Partition function of an Ising antiferromagnet on a 3×4 grid with both diagonals

Spins σ = ±1 on sites a to l have H = −ΣJσσ′ over 29 bonds.
J = −1: ab, ae, af, bc, be, bf, bg, cd, cf, cg, ch, dg, dh, ef, ei, ej, fg, fi, fj, fk, gh, gj, gk, gl, hk, hl, ij, jk, kl
Bound ln Z at kT = 1.

Bounds are rounded outwards (lower ones down, upper ones up), and the gaps between them come from the printed numbers.

As a trial state, keep only the tree af, be, bg, cf, ch, dg, fi, fk, gj, gl, ij. Correlations multiply along it, with t = tanh(1) = 0.7616, so the other bonds' J⟨σσ⟩ are: ab via fijg, t⁵; ae via fijgb, −t⁶; bc via gjif, t⁵; bf via gji, −t⁴; cd via fijg, t⁵; cg via fij, −t⁴; dh via gjifc, −t⁶; ef via bgji, t⁵; ei via bgj, −t⁴; ej via bg, t³; fg via ij, t³; fj via i, −t²; gh via jifc, t⁵; gk via jif, −t⁴; hk via cf, t³; hl via cfijg, −t⁶; jk via if, t³; kl via fijg, t⁵. Gibbs–Bogoliubov adds (−t² + 4t³ − 4t⁴ + 6t⁵ − 3t⁶)/T to 12 ln 2 + 11 ln cosh(1), so ln Z ≥ 13.882. Retuning the tree's correlations gives 14.396, with fk moving most, to −0.99.

If a random tree contains each bond with probability ρ, then H is the mean of tree models with couplings J/ρ, and convexity bounds ln Z from above. With the three trees
af, be, cf, cg, dg, ej, fi, gj, hk, jk, kl
ab, ae, bc, bf, dh, ei, fg, fj, fk, gh, hl
af, bf, bg, cd, cg, ch, ef, ei, gk, gl, ij
equally likely, ln Z ≤ 12 ln 2 + (25/3) ln cosh(3) + (8/3) ln cosh(3/2) ≤ 29.844. Over all 1,612,127 spanning trees, ρ is the effective resistance: 63/233 on fg; about 0.30 on bf, cg, fj, gk, ef, gh; about 0.34 on bg, cf, fk, gj; about 0.37 on be, ch, ej, hk; about 0.39 on bc, jk; about 0.43 on af, dg, fi, gl; about 0.45 on ab, cd, ij, kl, ae, dh, ei, hl. The unrounded values give 29.768.

Any n sites can hold Σρ ≤ n − 1, and within that limit the best ρ evens out |J|/ρ. The densest part is the whole graph, with Σ|J| = 29 for eleven tree bonds. So ln Z ≤ 12 ln 2 + 11 ln cosh(29/11) ≤ 29.750, whatever the signs.

Splitting Z by the relative signs of some spins merges them into one, which feels the sum of their fields. Each line bounds one branch's ln Z with its own best ρ, after any constant ΣJσσ′/T among the merged spins.
f = g: field −a − 2b − 2c − d − e − h − i − 2j − 2k − l; −1 + 11 ln 2 + 10 ln cosh(14/5) ≤ 27.7301
f = −g: field −a + d − e + h − i + l; 1 + 11 ln 2 + 10 ln cosh(2) ≤ 21.8747
f = g = b: field −2a − 3c − d − 2e − h − i − 2j − 2k − l; −3 + 10 ln 2 + ln cosh(3) + 8 ln cosh(23/8) ≤ 23.7211
f = g = −b: field −c − d − h − i − 2j − 2k − l; 1 + 10 ln 2 + 6 ln cosh(5/2) + 2 ln cosh(2) + ln cosh(1) ≤ 21.8967
f = −g = b: field −2a − c + d − 2e + h − i + l; 1 + 10 ln 2 + 2 ln cosh(5/2) + 7 ln cosh(15/7) ≤ 21.8023
f = −g = −b: field c + d + h − i + l; 1 + 10 ln 2 + 5 ln cosh(2) + 3 ln cosh(5/3) + ln cosh(1) ≤ 18.0160
f = g = b = h: field −2a − 4c − 2d − 2e − i − 2j − 3k − 2l; −4 + 9 ln 2 + ln cosh(4) + 7 ln cosh(3) ≤ 21.711
f = g = b = −h: field −2a − 2c − 2e − i − 2j − k; −2 + 9 ln 2 + 4 ln cosh(11/4) + 2 ln cosh(2) + 2 ln cosh(1) ≤ 16.000
f = g = −b = h: field −2c − 2d − i − 2j − 3k − 2l; 9 ln 2 + 3 ln cosh(3) + 2 ln cosh(5/2) + 2 ln cosh(2) + ln cosh(1) ≤ 19.878
f = g = −b = −h: field −i − 2j − k; 2 + 9 ln 2 + 4 ln cosh(2) + 3 ln cosh(1) ≤ 14.840
f = −g = b = h: field −2a − 2c − 2e − i − k; 2 + 9 ln 2 + 2 ln cosh(5/2) + 4 ln cosh(2) + 2 ln cosh(1) ≤ 18.034
f = −g = b = −h: field −2a + 2d − 2e − i + k + 2l; 9 ln 2 + 2 ln cosh(5/2) + 4 ln cosh(9/4) + ln cosh(2) + ln cosh(1) ≤ 17.896
f = −g = −b = h: field −i − k; 2 + 9 ln 2 + 4 ln cosh(3/2) + 3 ln cosh(1) ≤ 12.962
f = −g = −b = −h: field 2c + 2d − i + k + 2l; 9 ln 2 + 2 ln cosh(5/2) + 2 ln cosh(2) + 3 ln cosh(5/3) + ln cosh(1) ≤ 15.975
The table sums Z over these branches and those of further splits, giving each its own retuned tree for the lower bound. The spins are picked greedily for the upper bound, in an untimed search. Gaps are relative to ln Z − 12 ln 2, which by enumeration is 6.552.
spins merged | ln Z ≥ | ln Z ≤ | gap | time
fg | 14.547 | 27.733 | 201% | 0.1 s
fgb | 14.616 | 23.993 | 143% | 0.2 s
fgbh | 14.739 | 21.906 | 109% | 0.3 s
fgbhj | 14.824 | 18.848 | 61% | 0.5 s
fgbhje | 14.862 | 16.800 | 30% | 0.4 s
fgbhjec | 14.866 | 15.518 | 10% | 0.7 s
fgbhjeck | 14.870 | 14.871 | 0.015% | 0.3 s

Of 24 rings of 3 bonds, all are frustrated; of 48 rings of 4 bonds, none is frustrated. Enumeration gives the levels −13 (×2), −11 (×14), −9 (×88), −7 (×306), … and ln Z = 14.870. Bethe's choice ρ = 1 gives 20.897, which the bounds already show to be too high. At other temperatures, without branching, ln Z is bounded as follows.
T | tree ≥ | exact | reweighted ≤
4 | 8.65 | 8.97 | 10.56
2 | 9.73 | 10.44 | 15.96
1/2 | 26.79 | 26.83 | 58.70
1/4 | 52.69 | 52.70 | 116.70